Weighted clusters for the spin-1/2 Heisenberg model on a five-coordinated tetragonal net, J = (1, 1, 1)

Spins 1/2 sit on an infinite five-coordinated tetragonal net. Its 3D cell has eight sites (A1 to A8), and A7(0,−1,0) is A7 shifted by (0,−1,0) cells. Each cell's 20 bonds form three symmetry classes:
class 1, J₁ = 1: A1–A7, A1–A7(0,−1,0), A2–A3, A2–A3(1,0,0), A4–A6, A4–A6(0,1,0), A5–A8, A5–A8(−1,0,0) (making chains)
class 2, J₂ = 1: A1–A2, A1–A5, A2–A6(0,0,1), A3–A4(−1,0,1), A3–A7, A4–A8(0,1,0), A5–A6, A7–A8(−1,1,0) (making chains)
class 3, J₃ = 1: A1–A3(0,0,−1), A2–A4, A5–A7(0,−1,−1), A6–A8(0,0,−1) (making dimers)
H = Σ J Sᵢ·Sⱼ counts each bond once, with ħ = 1. Bound the ground-state energy per site, e.

Bounds are rounded outwards (lower ones down, upper ones up), and a tiny safety margin can shift even round values. Unless stated otherwise, gaps and percentages come from the printed numbers.

Let c₁, c₂, c₃ be the means of ⟨S·S⟩ over each class. Then e = c₁ + c₂ + 0.5 c₃. Adding angular momenta shows 2c₁ + 2c₂ + c₃ ≥ −7/4 on a five-arm star (A1, A2, A5, A7, A3(0,0,−1), A7(0,−1,0)). Multiplying by 0.5 gives e ≥ −0.8750.

Any state bounds e from above. These repeat a unit along the given cell vectors, perhaps with commuting or disjoint gates on top, so that interval arithmetic can evaluate them on the infinite lattice.
optimized unit | repeated by | e ≤
16 unentangled spins | (1,0,0) (0,1,0) (0,0,2) | −0.5265
16 spins with 40 commuting gates exp(−iθSᶻSᶻ), one a bond, in local axes | (1,0,0) (0,1,0) (0,0,2) | −0.6623
one 16-site cluster | (1,0,0) (0,1,0) (0,0,2) | −0.6092
one 16-site cluster joined by four 4-site gates | (1,0,0) (0,1,0) (0,0,2) | −0.6579

For Anderson's cluster bound, spread one cell's total couplings, 8 for c₁, 8 for c₂ and 4 for c₃, over the matching terms in a cluster, to make an operator W. Averaged over its symmetry copies, ⟨W⟩ = 8e in the ground state, so e ≥ λ/8 for its lowest eigenvalue λ. The weights can be tuned, and other terms added with weights that cancel over equivalent places, since neither changes that average. These are five of 46 clusters tried with tuned weights, each the best trade-off of bound and simplicity in its size range, except III, picked as a weaker contrast:
I, A1 with four of its five neighbours and one further site: A1, A5, A2, A3(0,0,−1), A7, A3
II, A1 with its five neighbours and two further sites: A1, A5, A2, A3(0,0,−1), A7(0,−1,0), A7, A3, A6
III, a class-3 bond with six of its eight neighbours and two further sites: A1, A3(0,0,−1), A5, A4(−1,0,0), A2, A7(0,0,−1), A7, A2(0,0,−1), A6, A8(−1,1,0)
IV, A1 with its five neighbours and five further sites: A1, A5, A2, A3(0,0,−1), A7(0,−1,0), A7, A3, A8(−1,0,0), A4, A6, A2(0,0,−1)
V, a class-2 bond with its eight neighbours and three further sites: A1, A2, A3, A7, A5, A6(0,0,1), A4, A7(0,−1,0), A3(0,0,−1), A3(1,0,0), A8, A5(0,0,1), A6

The table has certified lower bounds on e, with the number of free weights in brackets. The gap is from a row's best bound to the best trial state's energy, relative to that energy's magnitude, 0.6623.
cluster | sites | bonds by class | equal weights | tuned weights | added pair terms | added four-site terms | gap | seconds
I | 6 | 2+3+1 | −1.0368 | −0.9807 (3) | none free | none free | 48% | <0.1
II | 8 | 3+4+1 | −1.0297 | −0.8751 (5) | −0.7901 (10) | −0.7847 (13) | 18% | 0.2
III | 10 | 2+8+1 | −1.0262 | −0.9402 (3) | −0.9164 (6) | −0.9164 (9) | 38% | 0.3
IV | 11 | 6+6+2 | −0.9466 | −0.8344 (11) | −0.7812 (30) | not run | 18% | 3
V | 13 | 6+6+4 | −0.9233 | −0.8115 (13) | −0.7730 (49) | not run | 17% | 10
On V, tuned weights close 43% of the gap from −0.9233 and added pair terms 15%. The 8 sites of II beat the 10 of III by 0.1317.

Number the sites of V from 1 to 13. Each row's terms share its weight evenly.
for | terms | equal weight | mean in a ground state of that W | tuned weight
c₁ | 1–4 | 4/3 | −0.258 | 1.69
c₁ | 1–8 | 4/3 | −0.391 | 2.01
c₁ | 2–3 | 4/3 | −0.263 | 1.74
c₁ | 2–10 | 4/3 | −0.584 | 1.72
c₁ | 5–11 | 4/3 | −0.538 | 0.41
c₁ | 7–13 | 4/3 | −0.640 | 0.43
c₂ | 1–2 | 4/3 | −0.159 | 3.34
c₂ | 1–5 | 4/3 | −0.228 | 1.87
c₂ | 2–6 | 4/3 | −0.160 | 1.83
c₂ | 3–4 | 4/3 | −0.617 | 0.09
c₂ | 5–13 | 4/3 | −0.263 | 0.46
c₂ | 6–12 | 4/3 | −0.538 | 0.41
c₃ | 1–9 | 1 | −0.407 | 1.39
c₃ | 2–7 | 1 | −0.152 | 1.83
c₃ | 6–11 | 1 | −0.309 | 0.37
c₃ | 8–12 | 1 | −0.331 | 0.41
Equal weights let c₂ be −0.617 on 3–4 but −0.159 on the equivalent 1–2. Tuning gives these two terms the weights 0.090 and 3.3, and both means become −0.281 in a mixture of the tuned W's lowest states. For total Sᶻ = 1/2, 3/2, 5/2, 7/2, 9/2, W's lowest levels are −6.4947, −6.3099, −5.9983, −5.5433, −4.8903, and no other sector goes below the least of them. With these rounded weights, interval Cholesky factorization proves W ≥ −6.4947, so e ≥ −0.8119. The table's −0.8115 comes from a separate certificate, with the weights tuned to seven decimals.

That optimum still tells apart operators that the lattice makes equivalent. Added terms equalize the sets (a), (b) and (c) in turn, each the best of up to four tried, using ten of the 36 further free weights.
set | added terms | mean just before its turn | weight
(a) | S·S on 1–12 | 0.117 | −0.09
(a) | S·S on 2–13 | 0.116 | −0.21
(a) | S·S on 4–9 | 0.248 | 0.93
(a) | S·S on 5–6 | 0.050 | −1.51
(a) | S·S on 7–10 | 0.233 | 0.88
(b) | S·S on 1–7 | 0.116 | 0.62
(b) | S·S on 2–11 | 0.055 | −0.23
(b) | S·S on 3–12 | −0.017 | −0.08
(b) | S·S on 5–9 | 0.189 | 0.3
(b) | S·S on 6–8 | 0.009 | −0.61
(c) | S·S on 3–11 | −0.067 | −0.14
(c) | S·S on 7–8 | −0.028 | 0.14
(c) | S·S on 9–11 | −0.036 | 0
The 16 earlier weights are now 1.94, 1.94, 2.02, 2.04, 0.06, 0, 3.54, 1.93, 2.2, 0.14, 0.09, 0.1, 1.91, 2.13, −0.02, −0.02. With this rounding, W ≥ −6.2135, so e ≥ −0.7767, a gain of 0.0352. With unrounded weights, the three steps bring 82%, 17% and 1% of the gain. The table's −0.7730 comes from a separate certificate, with all 49 free weights tuned to seven decimals.

The best lower bound is the table's entry for V with added pair terms, whose certificate isn't printed. So −0.7730 ≤ e ≤ −0.6623, which is 0.1358 to 0.2465 below the unentangled state's −0.5265. Diagonalizing 16 sites with periods (1,1,0) (1,−1,0) (0,0,1) gives an uncertified −0.6015, which the upper bound rules out for the infinite lattice.
uncertified mean | optimum of cluster V | best trial state | difference × coefficient in e
c₁ | −0.3708 | −0.3094 | 0.0614
c₂ | −0.2334 | −0.2181 | 0.0153
c₃ | −0.3374 | −0.2697 | 0.0339
The last column adds up to 0.1106, which differs from cluster V's gap of 0.1107 owing to rounding.

Retuning cluster V, without added terms, at other values of J₂ gives these bounds, beside its uncertified means:
J₂ | e ≥ | c₁ | c₂ | c₃
0.25 | −0.6496 | −0.42 | −0.14 | −0.39
0.5 | −0.6917 | −0.41 | −0.19 | −0.38
0.75 | −0.7461 | −0.39 | −0.24 | −0.35
1.25 | −0.8862 | −0.35 | −0.31 | −0.30
1.5 | −0.9680 | −0.32 | −0.34 | −0.27
2 | −1.1474 | −0.29 | −0.37 | −0.22
Used as a trial state at another J₂, the original ground state has energy e + (c₂)(J₂ − 1), which can't be below that row's bound. Since e ≤ −0.6623, J₂ = 2 gives c₂ ≥ (−1.1474 + 0.6623)/1 ≥ −0.486 and J₂ = 0.25 gives c₂ ≤ (−0.6496 + 0.6623)/(−0.75) ≤ −0.016.